An angle-dependent inverse-square term in two dimensions

(a) In polar coordinates in two dimensions, let K = −∇² − 4/r + V(θ)/r² with V = 1 + (1/2) cos θ + (1/10) cos 2θ (ħ²/2m = 1). Decide whether K is bounded below among states odd in θ, and if so enclose its lowest energy E₀ there.
(b) As in (a), with V = 1 + cos θ + (1/10) cos 2θ.
(c) As in (a), with V = 1 + 2 cos θ + (1/10) cos 2θ.

Bounds are rounded outwards (lower ones down, upper ones up). Gaps and percentages come from the rounded numbers as printed.

(a) Let Λ be the lowest level among states odd in θ of the angular operator H = −d²/dθ² + V. The radial problem has Λ/r², so by Hardy's inequality K is bounded below in this sector if Λ > 0, and not if Λ < 0. Writing ψ = f(θ) sin θ turns H into −Δ + V on f, where Δf = f″ + 2f′ cot θ, with weight sin²θ, and V gains the constant 1. With c = cos θ ∈ [−1, 1] and the constant 1 included, V = c²/5 + c/2 + 19/10.

For real W(θ), integrating ‖f′ + Wf‖² by parts gives H = A†A + U, with A = d/dθ + W and U = V + div W − W², where div W = W′ + 2W cot θ. As A†A ≥ 0, Λ ≥ inf U, and a number lies under U if the difference can be written with no negative term. With W = a sin θ, U = (a² + 1/5)c² + (3a + 1/2)c + 19/10 − a², and inf U is largest near a = −0.152. For W = −(1/6) sin θ,
  div W = −c/2 and W² = 1/36 − c²/36
  U = 41c²/180 + 337/180
  U − 337/180 = 41c²/180 ≥ 0
so Λ ≥ 337/180 > 1.87222.

Take f = 1 − c/6, so that f′ = (1/6) sin θ. Averaging over the normalized measure, ⟨cⁿ⁺²⟩/⟨cⁿ⟩ = (n + 1)/(n + 4) and odd moments vanish, so ⟨c²⟩ = 1/4 and ⟨c⁴⟩ = 1/8. Then
  norm = ⟨c²/36 − c/3 + 1⟩ = 1/144 + 1 = 145/144
  kinetic = ⟨−c²/36 + 1/36⟩ = −1/144 + 1/36 = 1/48
  potential = ⟨c⁴/180 − 19c³/360 + 31c²/360 − 2c/15 + 19/10⟩ = 1/1440 + 31/1440 + 19/10 = 173/90
and Λ ≤ (1/48 + 173/90)/(145/144) = 1399/725 < 1.92966.

So K is bounded below in this sector. Its Friedrichs extension has E₀ = −16/(1 + 2√Λ)², which increases with Λ: E₀ ≥ −16/(1 + 2√(337/180))² > −1.14597 and E₀ ≤ −16/(1 + 2√(1399/725))² < −1.12083.

So −1.14597 ≤ E₀ ≤ −1.12083, a gap of 2.2% of the binding energy. Numerically (uncertified) E₀ ≈ −1.120884. On the same scale the lower bound misses it by 2.2%, and the upper by 0.0048%.

(b) With c = cos θ ∈ [−1, 1] and the constant 1 included, V = c²/5 + c + 19/10.

With W = (bc + a) sin θ, U = b²c⁴ + 2abc³ + (a² − b² + 4b + 1/5)c² + (−2ab + 3a + 1)c − a² − b + 19/10, and inf U is largest near a = −0.321 and b = −0.0668. For W = (−33c/500 − 8/25) sin θ,
  div W = −33c²/125 − 24c/25 + 33/500 and W² = −1089c⁴/250000 − 132c³/3125 − 24511c²/250000 + 132c/3125 + 64/625
  U = 1089c⁴/250000 + 132c³/3125 + 8511c²/250000 − 7c/3125 + 4659/2500
  U − 931/500 = (c + 1)[(36/15625)(c − 5/6)² + c²(1089c/250000 + 1779/50000)] ≥ 0
so Λ ≥ 931/500 = 1.862.

Take f = 1 − c/3, so that f′ = (1/3) sin θ. Averaging over the normalized measure, ⟨cⁿ⁺²⟩/⟨cⁿ⟩ = (n + 1)/(n + 4) and odd moments vanish, so ⟨c²⟩ = 1/4 and ⟨c⁴⟩ = 1/8. Then
  norm = ⟨c²/9 − 2c/3 + 1⟩ = 1/36 + 1 = 37/36
  kinetic = ⟨−c²/9 + 1/9⟩ = −1/36 + 1/9 = 1/12
  potential = ⟨c⁴/45 − c³/45 − 23c²/90 − 4c/15 + 19/10⟩ = 1/360 − 23/360 + 19/10 = 331/180
and Λ ≤ (1/12 + 331/180)/(37/36) = 346/185 < 1.87028.

So K is bounded below in this sector. Its Friedrichs extension has E₀ = −16/(1 + 2√Λ)², which increases with Λ: E₀ ≥ −16/(1 + 2√(931/500))² > −1.15057 and E₀ ≤ −16/(1 + 2√(346/185))² < −1.14683.

So −1.15057 ≤ E₀ ≤ −1.14683, a gap of 0.33% of the binding energy. Numerically (uncertified) E₀ ≈ −1.146954. On the same scale the lower bound misses it by 0.32%, and the upper by 0.011%.

(c) With c = cos θ ∈ [−1, 1] and the constant 1 included, V = c²/5 + 2c + 19/10.

With W = (bc + a) sin θ, U = b²c⁴ + 2abc³ + (a² − b² + 4b + 1/5)c² + (−2ab + 3a + 2)c − a² − b + 19/10, and inf U is largest near a = −0.617 and b = −0.108. For W = (−11c/100 − 31/50) sin θ,
  div W = −11c²/25 − 93c/50 + 11/100 and W² = −121c⁴/10000 − 341c³/2500 − 3723c²/10000 + 341c/2500 + 961/2500
  U = 121c⁴/10000 + 341c³/2500 + 1323c²/10000 + 9c/2500 + 1016/625
  U − 13/8 = (27/5000)(c + 1/3)² + c²(c + 1)(121c/10000 + 1243/10000) + 13c²/5000 ≥ 0
so Λ ≥ 13/8 = 1.625.

Take f = 1 − 5c/8 + c²/8, so that f′ = (5/8 − c/4) sin θ. Averaging over the normalized measure, ⟨cⁿ⁺²⟩/⟨cⁿ⟩ = (n + 1)/(n + 4) and odd moments vanish, so ⟨c²⟩ = 1/4, ⟨c⁴⟩ = 1/8 and ⟨c⁶⟩ = 5/64. Then
  norm = ⟨c⁴/64 − 5c³/32 + 41c²/64 − 5c/4 + 1⟩ = 1/512 + 41/256 + 1 = 595/512
  kinetic = ⟨−c⁴/16 + 5c³/16 − 21c²/64 − 5c/16 + 25/64⟩ = −1/128 − 21/256 + 25/64 = 77/256
  potential = ⟨c⁶/320 − 99c⁴/640 + 47c³/64 − 693c²/640 − 3c/8 + 19/10⟩ = 1/4096 − 99/5120 − 693/2560 + 19/10 = 32977/20480
and Λ ≤ (77/256 + 32977/20480)/(595/512) = 5591/3400 < 1.644412.

So K is bounded below in this sector. Its Friedrichs extension has E₀ = −16/(1 + 2√Λ)², which increases with Λ: E₀ ≥ −16/(1 + 2√(13/8))² = −16/(1 + √26/2)² > −1.269941 and E₀ ≤ −16/(1 + 2√(5591/3400))² < −1.259145.

So −1.269941 ≤ E₀ ≤ −1.259145, a gap of 0.86% of the binding energy. Numerically (uncertified) E₀ ≈ −1.2591813. On the same scale the lower bound misses it by 0.85%, and the upper by 0.0029%.